The order of the low levels of He₃H⁵⁺ (line, R = 1.25 bohr)

Two electrons move in the continuum around fixed nuclei: He(1), He(2), He(3) and H lie on a line in that order, with spacing R, where R = 1.25. In atomic units Ĥ = h₁ + h₂ + 1/r₁₂, with h = −∇²/2 − 2/r_He(1) − 2/r_He(2) − 2/r_He(3) − 1/r_H. Energies omit the nuclear repulsion, 2/1.25 + 2·4/1.25 + 2/2.5 + 4/2.5 + 2/3.75 ≈ 10.933. The point group is C∞v, of whose rotations about the z axis only multiples of 45° are used to sort the states. Levels are numbered 1¹Σ⁺, 2¹Σ⁺, … in each sector. How much of their order can be proved?

Bounds are rounded outwards (lower ones down, upper ones up). Gaps come from the printed numbers.

The states of h below −1.17 are counted by the eigenvalues above 1 of its Birman–Schwinger kernel. Expanding that in 2024 Sturmians, with a bound on the rest, shows that eigenvalue number 29 is at most 0.985, so there are only 28: 10×σ + 5×π + 3×δ + φ. Gaussian orbitals |i⟩ approximate those, and 5×σ + 3×π + δ more allow for correlation. Bounds on their residuals prove h ≥ Σ eᵢ|i⟩⟨i| − 1.17(1 − P), where P projects on all 41. These are the main ones used below, with their radius about the centre of charge, their mean inverse distance from each kind of centre (which shows where they sit) and their e:

orbital | √⟨r²⟩ | ⟨1/r_He(1)⟩ | ⟨1/r_He(2)⟩ | ⟨1/r_He(3)⟩ | ⟨1/r_H⟩ | e
1σ | 0.934 | 0.81 | 1.78 | 1.13 | 0.47 | −5.789
2σ | 1.35 | 1.07 | 0.93 | 1.46 | 0.60 | −4.874
3σ | 1.58 | 1.47 | 1.19 | 0.84 | 0.50 | −3.972
1π | 1.52 | 0.57 | 0.83 | 0.69 | 0.43 | −3.090
4σ | 2.2 | 0.40 | 0.57 | 0.90 | 1.23 | −2.721

Without repulsion a configuration has its bare energy, the sum of its e. A state with an electron outside P is only known to lie above −5.789 − 1.17 = −6.959, a ceiling on every bound from these orbitals. Bazley's projection restores part of the repulsion: by Cauchy–Schwarz, 1/r₁₂ is at least the operator that is (Q r₁₂ Q)⁻¹ on a set Q of configurations and 0 elsewhere, so that replacement lowers every level. Here Q holds all 1681 products, and the true Ĥ in the same space gives upper bounds (46 s). Each gap is relative to the level's distance below the one-electron ion at −5.782.

level | leading configuration (uncertified) | its bare energy | lower | upper | gap
1¹Σ⁺ | (1σ)² 94% | −5.789 − 5.789 = −11.578 | −10.599 | −10.545 | 1.1%
1³Σ⁺ | 1σ 2σ 98% | −5.789 − 4.874 = −10.663 | −10.060 | −10.044 | 0.38%
2¹Σ⁺ | 1σ 2σ 94% | −5.789 − 4.874 = −10.663 | −9.688 | −9.631 | 1.5%
2³Σ⁺ | 1σ 3σ 98% | −5.789 − 3.972 = −9.761 | −9.113 | −9.088 | 0.76%
3¹Σ⁺ | (2σ)² 57% | −4.874 − 4.874 = −9.748 | −9.103 | −9.054 | 1.5%
4¹Σ⁺ | 1σ 3σ 56% | −5.789 − 3.972 = −9.761 | −8.683 | −8.591 | 3.3%
3³Σ⁺ | 2σ 3σ 97% | −4.874 − 3.972 = −8.846 | −8.307 | −8.285 | 0.88%
1³Π | 1σ 1π 98% | −5.789 − 3.090 = −8.879 | −8.249 | −8.232 | 0.69%
1¹Π | 1σ 1π 95% | −5.789 − 3.090 = −8.879 | −8.153 | −8.120 | 1.4%
4³Σ⁺ | 1σ 4σ 97% | −5.789 − 2.721 = −8.510 | −8.021 | −8.002 | 0.86%
5¹Σ⁺ | 1σ 4σ 61% | −5.789 − 2.721 = −8.510 | −8.019 | −7.963 | 2.6%

The same calculation puts every other level at −7.858 or above, so exactly 5·1 + 1·2 + 4·3 + 1·6 = 25 states lie lower, counting each level's spin and spatial degeneracy. The proved order is 1¹Σ⁺ < 1³Σ⁺ < 2¹Σ⁺ < {2³Σ⁺, 3¹Σ⁺} < 4¹Σ⁺ < 3³Σ⁺ < 1³Π < 1¹Π < {4³Σ⁺, 5¹Σ⁺}, with overlapping enclosures in braces. Repulsion puts 3³Σ⁺ below 1¹Π, although 2σ 3σ starts 0.033 above 1σ 1π.

Separate Temple–Lehmann bounds with correlated Gaussians narrow 1¹Σ⁺ to [−10.549580, −10.549350], 1³Σ⁺ to [−10.044971, −10.044779] and 1³Π to [−8.23493, −8.23361].

Where one configuration makes up at least half of both a triplet and a singlet of the same symmetry, the best of these enclosures test Hund's rule. The means are those of the pure configuration in each spin:

configuration | levels | ⟨r₁₂⟩ | ⟨1/r₁₂⟩ | singlet − triplet | lower level
1σ 2σ | 1³Σ⁺, 2¹Σ⁺ | 1.82, 1.17 | 0.633, 1.14 | [0.356779, 0.413971] | triplet
1σ 3σ | 2³Σ⁺, 4¹Σ⁺ | 1.68, 1.54 | 0.681, 1.04 | [0.405, 0.522] | triplet
1σ 1π | 1³Π, 1¹Π | 1.74, 1.55 | 0.671, 0.834 | [0.08061, 0.11493] | triplet
1σ 4σ | 4³Σ⁺, 5¹Σ⁺ | 2.34, 2.31 | 0.519, 0.621 | [−0.017, 0.058] | undecided